The Ising ferromagnet in a field on a three-dimensional net with coordination 2 and 4, from its Lee–Yang zeros

The infinite net has sites A, B, C and D in each cell (r₁,r₂,r₃). The bonds are A–A(0,1,0), A–B, A–D(−1,0,0), B–B(0,0,1), B–C, C–C(0,0,1), C–D and their translates, where a bare letter means cell 0. Relative to all spins up, each bond of unlike spins has weight u = e^(−2βJ) = 2/5, and each down spin z = e^(−2βh) = 1/3. Bound p = lim (ln Z)/N per site.

Bounds are rounded outwards (lower ones down, upper ones up), and the table's gaps come from the printed numbers.

By Lee and Yang all zeros lie at z = e^(iθ), so p is the mean of g(x) = ½ ln(4/9 + (1/3)x) over x = 2 − 2cos θ in [0, 4], and g's derivatives alternate in sign. The cluster expansion p = Σ bₖzᵏ gives cₖ = ⟨cos kθ⟩ = −k bₖ, and then ⟨x⟩ = 2 − 2c₁, ⟨x²⟩ = 6 − 8c₁ + 2c₂, and so on.

A cell has one site of coordination 2 and three sites of coordination 4, seven bonds, no triangles and one four-ring. Expanding the density of down spins on Weitz's tree of self-avoiding walks gives, per cell of four sites:
4b₁ = u² + 3u⁴, so c₁ = −37/625
4b₂ = (3/2)u⁴ + 3u⁶ − (13/2)u⁸, so c₂ ≈ −0.02321
4b₃ = (16/3)u⁶ − 2u⁸ − 25u¹⁰ + 23u¹², so c₃ ≈ −0.01372
4b₄ = 2u⁶ + (55/4)u⁸ − 43u¹⁰ − (85/2)u¹² + 169u¹⁴ − (401/4)u¹⁶, so c₄ ≈ −0.01239
4b₅ = 13u⁸ + (71/5)u¹⁰ − 236u¹² + 216u¹⁴ + 617u¹⁶ − 1114u¹⁸ + (2453/5)u²⁰, so c₅ ≈ −0.008529
4b₆ = 3u⁸ + 63u¹⁰ − 168u¹² − 747u¹⁴ + 2513u¹⁶ − 223u¹⁸ − (12427/2)u²⁰ + 7356u²² − (15505/6)u²⁴, so c₆ ≈ −0.007134
The next cₖ are about −0.00591, −0.00508, −0.00437, −0.00380, −0.00332, −0.00291.

For k = 0, 1, …, the moments mₖ = ⟨xᵏ⟩ begin 1, 1324/625, 2510614/390625, then about 21.5249, 75.5252, 272.297. The means of (4 − x)xᵏ begin 1176/625, 799386/390625, then about 4.18381, 10.5743, 29.8038. These means, and the rules and series below, use the unrounded cₖ.

A Gauss, Radau or Lobatto rule replaces the spectrum by a few weighted nodes with the same moments up to order K, fixing none, one or both ends of x's range as nodes. The others are the roots of a polynomial that is orthogonal under the weight which vanishes at those ends. The rule integrates a Hermite interpolant of g, whose remainder has one sign, so rules with a node at 0 give lower bounds and the others upper bounds.
K = 1: Lobatto gives (294/625) g(0) + (331/625) g(4) ≈ −0.191 + 0.152, so p ≥ −0.039.
   Gauss gives g(1324/625), so p ≤ 0.071.
K = 2: Radau gives 0.3018 g(0) + 0.6982 g(3.034) ≈ −0.1224 + 0.1311, so p ≥ 0.008.
   Radau gives 0.6461 g(1.088) + (859/2427) g(4) ≈ −0.069 + 0.102, so p ≤ 0.033.
K = 3: Lobatto gives 0.22016 g(0) + 0.51186 g(2.0444) + 0.26798 g(4) ≈ −0.08927 + 0.03035 + 0.07709, so p ≥ 0.0181.
   Gauss, from the roots of x² − 4.07803x + 2.21173, gives 0.47155 g(0.64408) + 0.528454 g(3.43395) ≈ −0.098276 + 0.122381, so p ≤ 0.0242.
K = 4: Radau, from the roots of x² − 5.04655x + 5.15019, gives 0.17218 g(0) + 0.40050 g(1.4202) + 0.42732 g(3.6263) ≈ −0.0698 − 0.0172 + 0.1074, so p ≥ 0.0204.
   Radau, from the roots of x² − 3.076428x + 1.122386, gives 0.369286 g(0.422994) + 0.416364 g(2.65343) + 0.21435 g(4) ≈ −0.098856 + 0.059200 + 0.061665, so p ≤ 0.0221.

Gaps are relative to the last row's midpoint, p ≈ 0.0212, and some odd K are skipped.
K | p ≥ | p ≤ | gap/p
5 | 0.02101 | 0.02146 | 2.1%
6 | 0.02117 | 0.02131 | 0.66%
7 | 0.021221 | 0.021258 | 0.17%
8 | 0.021234 | 0.021246 | 0.057%
10 | 0.02123936 | 0.02124034 | 0.0046%
12 | 0.021239807 | 0.021239900 | 0.00044%
These rules and 12 exact moments took 6 s. Up to K = 1 the lower rules don't beat the trivial p ≥ 0. The cluster expansion begins with about 0.01973 + 0.001290 + 0.0001694 + 3.825×10⁻⁵ ≈ 0.02123. Over a range of z, until the bounds grow wide, K = 8 gives:
z | p ≥ | p ≤
1/10 | 0.006040 | 0.006041
1/4 | 0.015610 | 0.015612
1/3 | 0.021234 | 0.021246
1/2 | 0.03314 | 0.03355

The magnetization is M = ⟨(8/9)/(4/9 + (1/3)x)⟩. That function's derivatives have the opposite signs, so the K = 12 rules swap sides and give 0.9539535 ≤ M ≤ 0.9539560. Using only |cₖ| ≤ 1 beyond order 12 would leave a gap of 1.4×10⁻⁷ in p, 1.5 times the one in the row K = 12.